A local average in the Ising antiferromagnet in a field on a two-dimensional net with coordination 3 and 4

The infinite net has sites A, B, C and D in each cell (x,y). The bonds are A–B, A–C, A–D(0,−1), B–C, B–C(−1,0), B–D, C–D and their translates, where a bare letter means cell 0. Each site has a spin + or −, and δᵢⱼ is 1 for equal spins and 0 otherwise, while uᵢ is 1 for + and 0 for −. The Boltzmann weight has a factor (1/2)^δᵢⱼ for each bond and 4^uᵢ for each site. Up to a shift of the energy's zero, that is H = −ΣJσᵢσⱼ − hΣσᵢ with βJ = −0.347 and βh = 0.693. Bound ⟨uᵢ⟩ on site D, averaged over the lattice's symmetries, in any periodic Gibbs state.

Bounds are rounded outwards (lower ones down, upper ones up), and the gaps between them come from the printed numbers.

Averaging over lattice symmetries keeps a state Gibbs. In a Gibbs state any finite set of free sites has Boltzmann probabilities given its boundary (the Dobrushin–Lanford–Ruelle equations), but the boundary's distribution is unknown. So any quantity's average lies between its least and greatest conditional mean, and terms that average to zero by symmetry may be added to it first. The tables give these conditional means, with one boundary state for each distinct row of means, and in each ⟨X⟩ is the wanted average.

Let site 0 = A be free, with the boundary 1 = B, 2 = C, 3 = D(0,−1). Take X = u₀ and Y = u₃. By symmetry ⟨X⟩ = ⟨Y⟩.
boundary | odds +:− | X | Y | X − (1/4)(X − Y) | X − (1/11)(X − Y)
+++ | 1:2 | 1/3 | 1 | 1/2 | 0.394
++− | 2:1 | 2/3 | 0 | 1/2 | 0.606
+−+ | 2:1 | 2/3 | 1 | 0.750 | 0.697
+−− | 8:1 | 8/9 | 0 | 0.667 | 0.808
−−+ | 8:1 | 8/9 | 1 | 0.917 | 89/99
−−− | 32:1 | 32/33 | 0 | 0.727 | 0.882
X − (1/4)(X − Y) is least at +++ and ++−, so ⟨X⟩ ≥ 1/2. X − (1/11)(X − Y) is greatest at −−+, so ⟨X⟩ ≤ 89/99.

Let sites 0 = A and 1 = B be free, with the boundary 2 = C, 3 = D(0,−1), 4 = C(−1,0), 5 = D. Take X = u₀, Y = u₃, V = u₂ and W = u₄. By symmetry ⟨X⟩ = ⟨Y⟩ and ⟨V⟩ = ⟨W⟩.
boundary | odds ++:+−:−+:−− | X | Y | V | W | X − (5/21)(X − Y) + (1/9)(V − W) | X − (1/6)(X − Y) + (1/15)(V − W)
++++ | 1:4:2:2 | 5/9 | 1 | 1 | 1 | 0.661 | 0.630
+++− | 2:2:4:1 | 4/9 | 1 | 1 | 1 | 109/189 | 0.537
++−+ | 2:2:4:1 | 4/9 | 1 | 1 | 0 | 0.688 | 0.604
++−− | 8:2:16:1 | 10/27 | 1 | 1 | 0 | 0.631 | 0.542
+−++ | 2:8:1:1 | 5/6 | 0 | 1 | 1 | 0.635 | 0.694
+−+− | 8:8:4:1 | 16/21 | 0 | 1 | 1 | 0.580 | 0.635
+−−+ | 8:8:4:1 | 16/21 | 0 | 1 | 0 | 0.692 | 0.702
+−−− | 32:8:16:1 | 40/57 | 0 | 1 | 0 | 0.646 | 0.651
−+++ | 8:8:4:1 | 16/21 | 1 | 0 | 1 | 0.707 | 0.735
−++− | 32:8:16:1 | 40/57 | 1 | 0 | 1 | 0.662 | 0.685
−+−+ | 32:8:16:1 | 40/57 | 1 | 0 | 0 | 0.773 | 0.751
−+−− | 128:8:64:1 | 136/201 | 1 | 0 | 0 | 0.754 | 0.731
−−++ | 32:32:4:1 | 64/69 | 0 | 0 | 1 | 0.596 | 0.706
−−+− | 128:32:16:1 | 160/177 | 0 | 0 | 1 | 0.578 | 0.687
−−−+ | 128:32:16:1 | 160/177 | 0 | 0 | 0 | 0.689 | 400/531
−−−− | 512:32:64:1 | 544/609 | 0 | 0 | 0 | 0.681 | 0.744
X − (5/21)(X − Y) + (1/9)(V − W) is least at +++−, so ⟨X⟩ ≥ 109/189. X − (1/6)(X − Y) + (1/15)(V − W) is greatest at −−−+, so ⟨X⟩ ≤ 400/531.

Let sites 0 = A, 1 = B and 2 = C be free, with the boundary 3 = D(0,−1), 4 = C(−1,0), 5 = D, 6 = B(1,0). Take X = u₀, Y = u₃, V = (u₁ + u₂)/2 and W = (u₄ + u₆)/2. By symmetry ⟨X⟩ = ⟨Y⟩ and ⟨V⟩ = ⟨W⟩.
boundary | X | Y | V | W | X − (2/9)(X − Y) + (1/13)(V − W) | X − (7/33)(X − Y) + (4/49)(V − W)
++++ | 2/3 | 1 | 6/13 | 1 | 0.699 | 6247/9009
+++− | 56/93 | 1 | 18/31 | 1/2 | 0.697 | 0.693
++−+ | 104/201 | 1 | 48/67 | 1 | 0.6028 | 0.597
++−− | 296/633 | 1 | 168/211 | 1/2 | 0.609 | 0.605
+−+− | 104/201 | 1 | 48/67 | 0 | 0.680 | 0.678
+−−− | 0.402 | 1 | 576/643 | 0 | 0.604 | 0.602
−+++ | 8/9 | 0 | 16/39 | 1 | 0.646 | 0.652
−++− | 224/261 | 0 | 46/87 | 1/2 | 0.670 | 0.679
−+−+ | 416/513 | 0 | 112/171 | 1 | 0.604 | 0.611
−+−− | 0.778 | 0 | 376/507 | 1/2 | 0.624 | 0.633
−−+− | 416/513 | 0 | 112/171 | 0 | 0.681 | 0.692
−−−− | 0.729 | 0 | 0.857 | 0 | 0.633 | 0.644
X − (2/9)(X − Y) + (1/13)(V − W) is least at ++−+, so ⟨X⟩ ≥ 0.6028. X − (7/33)(X − Y) + (4/49)(V − W) is greatest at ++++, so ⟨X⟩ ≤ 6247/9009.

Let sites 0 = A, 1 = B and 2 = D be free, with the boundary 3 = C, 4 = D(0,−1), 5 = C(−1,0), 6 = A(0,1). Take X = (u₀ + u₂)/2, Y = (u₄ + u₆)/2, V = u₃ and W = u₅. By symmetry ⟨X⟩ = ⟨Y⟩ and ⟨V⟩ = ⟨W⟩.
boundary | X | Y | V | W | X − (7/29)(X − Y) + (2/25)(V − W) | X − (3/17)(X − Y) + (1/22)(V − W)
++++ | 1/2 | 1 | 1 | 1 | 18/29 | 0.588
+++− | 2/3 | 1/2 | 1 | 1 | 0.626 | 0.637
++−+ | 2/5 | 1 | 1 | 0 | 0.625 | 0.551
++−− | 19/33 | 1/2 | 1 | 0 | 0.637 | 0.608
+−+− | 32/39 | 0 | 1 | 1 | 0.622 | 0.676
+−−− | 56/75 | 0 | 1 | 0 | 0.646 | 0.660
−+++ | 56/75 | 1 | 0 | 1 | 0.728 | 0.746
−++− | 68/81 | 1/2 | 0 | 1 | 0.678 | 0.734
−+−+ | 152/219 | 1 | 0 | 0 | 0.768 | 2785/3723
−+−− | 4/5 | 1/2 | 0 | 0 | 0.728 | 0.747
−−+− | 736/795 | 0 | 0 | 1 | 0.622 | 0.717
−−−− | 0.903 | 0 | 0 | 0 | 0.685 | 0.744
X − (7/29)(X − Y) + (2/25)(V − W) is least at ++++, so ⟨X⟩ ≥ 18/29. X − (3/17)(X − Y) + (1/22)(V − W) is greatest at −+−+, so ⟨X⟩ ≤ 2785/3723.

Using every such identity gives a linear program for the boundary states' probabilities. Each row below adds one set of free sites, which replaces any that it contains. Gaps are relative to |⟨uᵢ⟩ − 1/2|, the distance from random states, which is 0.159 at the last row's midpoint.
region added | unknowns | ⟨uᵢ⟩ ≥ | ⟨uᵢ⟩ ≤ | gap | time
each single site | 18 | 0.625 | 0.691 | 42% | 0.01 s
D(0,−1), A | 19 | 0.638 | 0.680 | 26% | <0.01 s
A, B | 23 | 0.642 | 0.679 | 23% | 0.01 s
B, C | 32 | 0.645 | 0.673 | 18% | 0.02 s
A, B, D | 28 | 0.646 | 0.666 | 13% | 0.01 s
A, B, C | 31 | 0.646 | 0.665 | 12% | 0.02 s
A, B, C, D | 16 | 0.646 | 0.665 | 12% | <0.01 s
A, B, C, D, A(0,1) | 20 | 0.651 | 0.662 | 6.9% | 0.01 s
D(0,−1), A, B, C, D, A(0,1) | 24 | 0.6516 | 0.6616 | 6.3% | 0.01 s
A, B, C, D, A(1,0), B(1,0), D(1,0) | 64 | 0.6572 | 0.6599 | 1.7% | 0.04 s

In row 10, the range is [0.4787, 0.7733] from one region and its own symmetries alone, [0.6537, 0.6609] with identities between single sites and [0.6571, 0.6599] with those between pairs. With the weight (1/2)^(δᵢⱼ) changed to w^(δᵢⱼ), row 10 gives [0.5449, 0.5846] at w = 1/5, [0.6028, 0.6173] at w = 1/3, [0.7039, 0.7043] at w = 2/3 and [0.7417, 0.7418] at w = 4/5.